The vorticity at which a superconducting ring nucleates in a uniform field

The linearized Ginzburg–Landau operator H = (−i∇ − A)² acts on the continuum ring 2/3 < r < 1, with ψ = 0 at r = 2/3 and ∂ψ/∂r = 0 at r = 1. The field is B = 8, in the hole too, plus a line of 2/3 flux quanta at the centre, so A_φ = (2/3)/r + 4r. Which angular factor e^(imφ) has the lowest level E, and what is E?

Bounds are rounded outwards (lower ones down, upper ones up). Gaps come from the printed numbers.

The enclosed flux is Φ = 2/3 + 4r² quanta, and sector m has the potential (m − Φ)²/r². Since 22/9 ≤ Φ ≤ 14/3, any m < 2 or m > 5 has a higher potential everywhere than the nearer of those two, and can't be lowest. Put r = 2/3 + (1/3)x and call the radial function f(x). For f > 0 obeying the boundary conditions, a sector's lowest level lies within the range of Hf/f (Barta). When its numerator and denominator are expanded in x^j(1 − x)^(n − j), with n the larger degree, Hf/f is a weighted mean of the ratios of their coefficients. Numerical solutions suggest separating the sectors at 19.7.

m = 4: Hf = [−(324 + 324x + 81x²)f″ − (162 + 81x)f′ + (196 − 448x + 144x² + 128x³ + 16x⁴)f]/(36 + 36x + 9x²), with f′(1) = 0.
  f = x(32 − 8x − 5x² − 6x³ + 7x⁴ − 2x⁵), f′ = 32 − 16x − 15x² − 24x³ + 35x⁴ − 12x⁵,
  Hf/f = (21176 + 22166x − 7287x² − 19806x³ + 10037x⁴ + 672x⁵ + 1056x⁶ + 512x⁷ − 144x⁸ − 32x⁹)/(1152 + 864x − 180x² − 468x³ − 9x⁴ + 126x⁵ − 9x⁶ − 18x⁷).
The ratios are 21176/1152 ≈ 18.38, 212750/11232 ≈ 18.94, 932377/48204 ≈ 19.34, 2328617/119232 ≈ 19.53, 3647646/186939 ≈ 19.51, 3718518/192393 ≈ 19.33, 2473029/129897 ≈ 19.04, 1040949/55485 ≈ 18.76, 254988/13608 ≈ 18.74, 28350/1458 ≈ 19.44, all below 19.7.

m = 2: Hf = [−(324 + 324x + 81x²)f″ − (162 + 81x)f′ + (16 + 128x + 288x² + 128x³ + 16x⁴)f]/(36 + 36x + 9x²).
  f = x(20 − 5x − 6x² + 2x³), f′ = 20 − 10x − 18x² + 8x³,
  Hf/f = (15224 + 10904x + 326x² − 2208x³ − 1792x⁴ − 272x⁵ + 160x⁶ + 32x⁷)/(720 + 540x − 216x² − 189x³ + 18x⁴ + 18x⁵).
The ratios are 15224/720 ≈ 21.14, 117472/5580 ≈ 21.05, 385454/18144 ≈ 21.24, 695822/32031 ≈ 21.72, 743556/33102 ≈ 22.46, 467628/19998 ≈ 23.38, 159030/6534 ≈ 24.34, 22374/891 ≈ 25.11, all above 19.7.

m = 3: Hf = [−(324 + 324x + 81x²)f″ − (162 + 81x)f′ + (25 − 160x + 216x² + 128x³ + 16x⁴)f]/(36 + 36x + 9x²).
  f = x(64 − 16x − 19x² + 5x³ + x⁴), f′ = 64 − 32x − 57x² + 20x³ + 5x⁴,
  Hf/f = (48904 + 21274x + 600x² − 5869x³ − 7928x⁴ − 1768x⁵ + 552x⁶ + 208x⁷ + 16x⁸)/(2304 + 1728x − 684x² − 648x³ + 45x⁴ + 81x⁵ + 9x⁶).
The ratios are 48904/2304 ≈ 21.23, 412506/20160 ≈ 20.46, 1518830/75924 ≈ 20.00, 3183109/160560 ≈ 19.83, 4139597/208305 ≈ 19.87, 3403044/169605 ≈ 20.06, 1714056/84582 ≈ 20.27, 478701/23625 ≈ 20.26, 55989/2835 ≈ 19.75, all above 19.7.

m = 5: Hf = [−(324 + 324x + 81x²)f″ − (162 + 81x)f′ + (529 − 736x + 72x² + 128x³ + 16x⁴)f]/(36 + 36x + 9x²).
  f = x(36 − 9x − 2x² − 8x³ + 4x⁴), f′ = 36 − 18x − 6x² − 32x³ + 20x⁴,
  Hf/f = (28764 + 7623x + 19984x² − 17592x³ − 816x⁴ − 3920x⁵ − 768x⁶ + 384x⁷ + 64x⁸)/(1296 + 972x − 72x² − 441x³ − 162x⁴ + 72x⁵ + 36x⁶).
The ratios are 28764/1296 ≈ 22.19, 237735/11340 ≈ 20.96, 878737/43020 ≈ 20.43, 1873179/92115 ≈ 20.34, 2491269/121293 ≈ 20.54, 2094165/100170 ≈ 20.91, 1071891/50490 ≈ 21.23, 299241/14175 ≈ 21.11, 33723/1701 ≈ 19.83, all above 19.7.

So the ground state has m = 4. Polynomials fitted to flatten Hf/f about the numerical energies, checked exactly, for it and for m = 3, which lies about 0.923 higher:
degree | E ≥ | E ≤ | m = 3 level ≥ | ≤ | E's gap/splitting | seconds
3 | 16.3 | 23.6 | 14 | 26 | 7.9 | 0.009
4 | 17.7 | 21.8 | 19.4 | 21.2 | 4.4 | 0.02
6 | 19.105 | 19.144 | 20.033 | 20.062 | 0.042 | 0.01
8 | 19.1228 | 19.1245 | 20.04697 | 20.04720 | 0.0018 | 0.02
11 | 19.1236066 | 19.1236115 | 20.0470842 | 20.0470853 | 5.3e-6 | 0.03

The candidate sectors' lowest levels are about 23.460 (m = 2), 20.047 (m = 3), 19.124 (m = 4) and 20.674 (m = 5).

The lowest sector as B is scaled, with the flux line fixed:
factor | m | lower | upper
0.3 | 2 | 18.9915 | 18.9916
0.55 | 2 | 19.1149 | 19.1150
0.85 | 3 | 19.2066 | 19.2067
1 | 4 | 19.1236 | 19.1237
1.1 | 4 | 19.2149 | 19.2150
So E is lower at factor 1 than at 0.85, although the field is stronger.